Boundary terms in a cluster bound for the two-orbital Kanamori model on the chain with third-neighbour bonds at n = 13/8

Spin-½ electrons move on an infinite one-dimensional lattice. Each site i also has a second orbital, labelled i′. The bonds are of two types:
  α (first neighbours): j–(j+1), with t = 1, t′ = 0.5
  β (third neighbours): j–(j+3), with t = 0.5, t′ = 0.25
Each site has four bonds.

  H = Σ_bonds [−t T_ij − t′ T_i′j′] + Σ_sites [U d_i + U₂ d_i′ + U′ n_i n_i′ − J_H(2 S_i·S_i′ + (1/2) n_i n_i′ − P_ii′)],

with T_ij = Σ_σ (c†_iσ c_jσ + h.c.), n_i = n_i↑ + n_i↓, d_i = n_i↑ n_i↓, S_i the spin at i and P_ij = c†_i↑ c†_i↓ c_j↓ c_j↑ + h.c. Here U = 8, U₂ = 8, U′ = 6.4 and J_H = 0.8. There are n = 13/8 electrons per site, and e is the ground-state energy per site.

Take the cluster 0 1 3, with sites numbered 1 to 3 in that order. Which equalities between the means of equivalent operators raise its lower bound on e most, starting from equal weights?

Bounds are rounded outwards (lower ones down, upper ones up). Gaps and percentages come from the printed numbers.

Averaging a ground state over the lattice's symmetries keeps its energy and gives equivalent terms equal means. So if a cluster operator h has the same total coefficient, for each type of term, as one cell of H − μ Σ (n_i + n_i′), then e − 1.625μ = ⟨h⟩, which is at least the lowest level λ of h over all sectors of particle number and Sᶻ. Each bound has its own best μ, and a cluster's means refer to a mixture of the lowest states of h with the right density. The cluster has the bonds α 12, β 13. Equal weights give
  h = −T_12 − 0.5(T_13 + T_1′2′) − 0.25 T_1′3′ + (8/3)(d_1 + d_1′ + d_2 + d_2′ + d_3 + d_3′) + 2(n_1 n_1′ + n_2 n_2′ + n_3 n_3′) − (8/15)(S_1·S_1′ + S_2·S_2′ + S_3·S_3′) + (4/15)(P_11′ + P_22′ + P_33′) − μ[(1/3)(n_1 + n_1′ + n_2 + n_2′ + n_3 + n_3′)],
and e ≥ 1.6019 at μ ≈ 5.89. The largest sector has 400 states. Some of the means that should agree are (uncertified)
  d_1 0.153, d_2 0.157, d_3 0.024;
  d_1′ 0.030, d_2′ 0.011, d_3′ 0.006;
  n_1 n_1′ 0.483, n_2 n_2′ 0.453, n_3 n_3′ 0.713;
  S_1·S_1′ 0.035, S_2·S_2′ 0.024, S_3·S_3′ 0.161;
  P_11′ −0.023, P_22′ −0.028, P_33′ −0.007;
  n_1 0.972, n_2 0.992, n_3 0.906;
  n_1′ 0.614, n_2′ 0.568, n_3′ 0.823.

Upper bounds come from trial states. Uncorrelated sites, filled at random so as to minimize just the on-site terms, have energy 3.5. A Hartree–Fock state in a quadrupled cell (local spins up to 0.50 per orbital, a net spin of 0.08 per site, densities that differ by up to 0.18 on equivalent sites) gives e ≤ 2.8904. Matrix-product states of bond dimension 16, 40 and 100 give e ≤ 2.8005, 2.7552 and 2.7355. A gap is the distance from a lower bound to 2.7355, relative to the energy 3.5 − 2.7355 = 0.7645 gained over the uncorrelated sites.

If operators F and G are equivalent in the lattice, a multiple of F − G may be added to h, and the best one forces ⟨F⟩ = ⟨G⟩. We write X_ij = Σ_σ (c†_iσ c_jσ + h.c.) n_i,−σ. For the five types of operator whose means disagree most, among simple ones on up to three orbitals, imposing just the most violated relation gives
  n_2 n_3′ − n_2′ n_3, with mean 0.296: e ≥ 1.6142;
  n_2 n_3 n_3′ − n_2 n_2′ n_3, with mean 0.291: e ≥ 1.6187;
  n_3 n_3′ − n_2 n_2′, with mean 0.260: e ≥ 1.6184;
  n_3′ − n_2′, with mean 0.255: e ≥ 1.6157;
  n_1 n_3 n_3′ − n_1 n_1′ n_3, with mean 0.249: e ≥ 1.6177.
Each step below makes such trials and keeps the best, reoptimizing all coefficients. An arrow is a translation, and ~ another symmetry.
step | F | G | their sites | ⟨F⟩, ⟨G⟩ before | both after | lower bound | its rise as a share of the starting gap
1 | n_2 n_3 n_3′ | n_2 n_2′ n_3 | 1 3 ~ 1 3 | 0.706, 0.415 | 0.539 | 1.6187 | 1.5%
2 | d_1 | d_3 | 0 → 3 | 0.159, 0.044 | 0.109 | 1.6486 | 2.6%
3 | n_1′ T_13 | n_3′ T_13 | 0 3 ~ 3 0 | 0.529, 0.340 | 0.494 | 1.6671 | 1.6%
4 | S_2·S_3′ | S_2′·S_3 | 1 3 ~ 1 3 | 0.001, −0.084 | −0.034 | 1.6702 | 0.3%
5 | T_11′ | T_22′ | 0 → 1 | −0.173, −0.274 | 0.000 | 1.6702 | 0%
6 | S_3·S_3′ | S_1·S_1′ | 3 → 0 | 0.101, 0.040 | 0.057 | 1.6813 | 1.0%
7 | n_1 n_1′ n_3′ | n_1′ n_3 n_3′ | 0 3 ~ 0 3 | 0.413, 0.340 | 0.310 | 1.6837 | 0.2%
8 | X_1′3′ | X_3′1′ | 0 3 ~ 3 0 | 0.258, 0.152 | 0.219 | 1.6871 | 0.3%
9 | P_11′ | P_33′ | 0 → 3 | −0.016, −0.061 | −0.024 | 1.6908 | 0.3%
10 | n_2 | n_1 | 1 → 0 | 0.864, 0.817 | 0.827 | 1.6922 | 0.1%
11 | d_2′ | d_3′ | 1 → 3 | 0.052, 0.023 | 0.033 | 1.6963 | 0.4%
12 | X_32 | X_23 | 3 1 ~ 1 3 | 0.222, 0.162 | 0.198 | 1.6986 | 0.2%

At step 2 the largest mismatch, 0.172 between X_1′3′ and X_3′1′, would have gained 0.0125, against 0.0299 for the one kept. Steps 1, 3, 4, 5, 7, 8 and 12 bring in operators that h did not contain. Rounded to three decimals, which removes step 5, the final certificate, at μ = 6.059, adds to h
  0.022(n_2 n_3 n_3′ − n_2 n_2′ n_3) + 0.764(d_1 − d_3) + 0.111(n_1′ T_13 − n_3′ T_13) + 0.009(S_2·S_3′ − S_2′·S_3) + 0.372(S_3·S_3′ − S_1·S_1′) + 0.16(n_1 n_1′ n_3′ − n_1′ n_3 n_3′) + 0.011(X_1′3′ − X_3′1′) + 0.202(P_11′ − P_33′) + 0.111(n_2 − n_1) + 0.357(d_2′ − d_3′) + 0.076(X_32 − X_23).
With 0, 1, 2, … electrons the lowest levels are about 0.00, −3.15, −5.57, −7.31, −8.148, −8.148, −7.85, −6.12, −3.65, −0.07, 3.91, 9.20, 15.76. The proved minimum gives e ≥ −8.1476 + 6.059 × 1.625 ≥ 1.6982. A separate certificate, not shown, has less rounded coefficients, and its own minimum over all particle numbers gives 1.6986.

Optimizing the weights of H's terms imposes 14 relations and gives 1.7499. Whole families (on any orbitals, primed or not), with Y_ij = Σ_σ (c†_iσ c_jσ + h.c.)(n_i,−σ − n_j,−σ)², S_ij = ½ c†_i σ c_j + h.c. (σ being the Pauli matrices) and R_kij = c†_k↑ c†_k↓ (c_i↓ c_j↑ + c_j↓ c_i↑) + h.c., add to that:
family | more relations | lower bound | share of that gap closed
+ n_i d_j | 16 | 1.7709 | 2.1%
+ n_k S_i·S_j | 18 | 1.7659 | 1.6%
+ X_ij | 16 | 1.7627 | 1.3%
+ S_k·S_ij | 18 | 1.7592 | 0.9%
+ n_k n_i n_j | 6 | 1.7579 | 0.8%
+ n_k T_ij | 18 | 1.7559 | 0.6%
+ d_k S_i·S_j | 18 | 1.7550 | 0.5%
+ S_i·S_j | 3 | 1.7533 | 0.3%
+ n_i n_j | 3 | 1.7506 | 0.1%
+ d_i d_j | 5 | 1.7504 | 0.1%
+ the families on up to two orbitals together | 56 | 1.7765 | 2.7%
The first eight families' largest mismatches at the optimized weights are n_3 d_1 0.058 against n_1 d_3 0.037; n_3 S_1·S_3′ −0.018 against n_1 S_1′·S_3 −0.049; X_31 0.395 against X_13 0.310; S_1′·S_13 0.033 against S_3′·S_13 −0.003; n_1 n_3 n_3′ 0.449 against n_1 n_1′ n_3 0.420; n_1′ T_13 0.675 against n_3′ T_13 0.609; d_1 S_3·S_3′ 0.006 against d_3 S_1·S_1′ 0.001; S_1·S_3′ −0.023 against S_1′·S_3 −0.054.
The families R_kij, d_k T_ij, P_ij, T_ij and Y_ij, with 49 relations in all, gain next to nothing alone and have no row. The last row took 3 s from a warm start, and the twelve chosen relations reach 55% of its gain over their starting point.

The gap 0.9590 of the best bound splits among the terms of H by the difference of their uncertified means:
term | coefficient per site | mean in the bound | in the best trial state | part of the gap
d_i | 8 | 0.08705 | 0.01398 | −0.5846
d_i′ | 8 | 0.04604 | 0.02125 | −0.1983
n_i n_i′ | 6 | 0.54964 | 0.60852 | 0.3533
S_i·S_i′ | −1.6 | 0.05749 | 0.11233 | −0.0877
P_ii′ | 0.8 | −0.02538 | −0.00650 | 0.0151
T_ij on α bonds | −1 | 1.28483 | 0.74195 | 0.5429
T_i′j′ on α bonds | −0.5 | 1.05611 | 0.37956 | 0.3383
T_ij on β bonds | −0.5 | 0.92541 | 0.13513 | 0.3951
T_i′j′ on β bonds | −0.25 | 0.79223 | 0.05294 | 0.1848
These approximate parts add up to 0.9589.

Result: 1.7765 ≤ e ≤ 2.7355, a gap of 125%. The lower bound comes from adding the families on up to two orbitals together, by a separate certificate that is not shown. The best mean-field energy found, 2.8904, is too high by 0.1549 to 1.1139.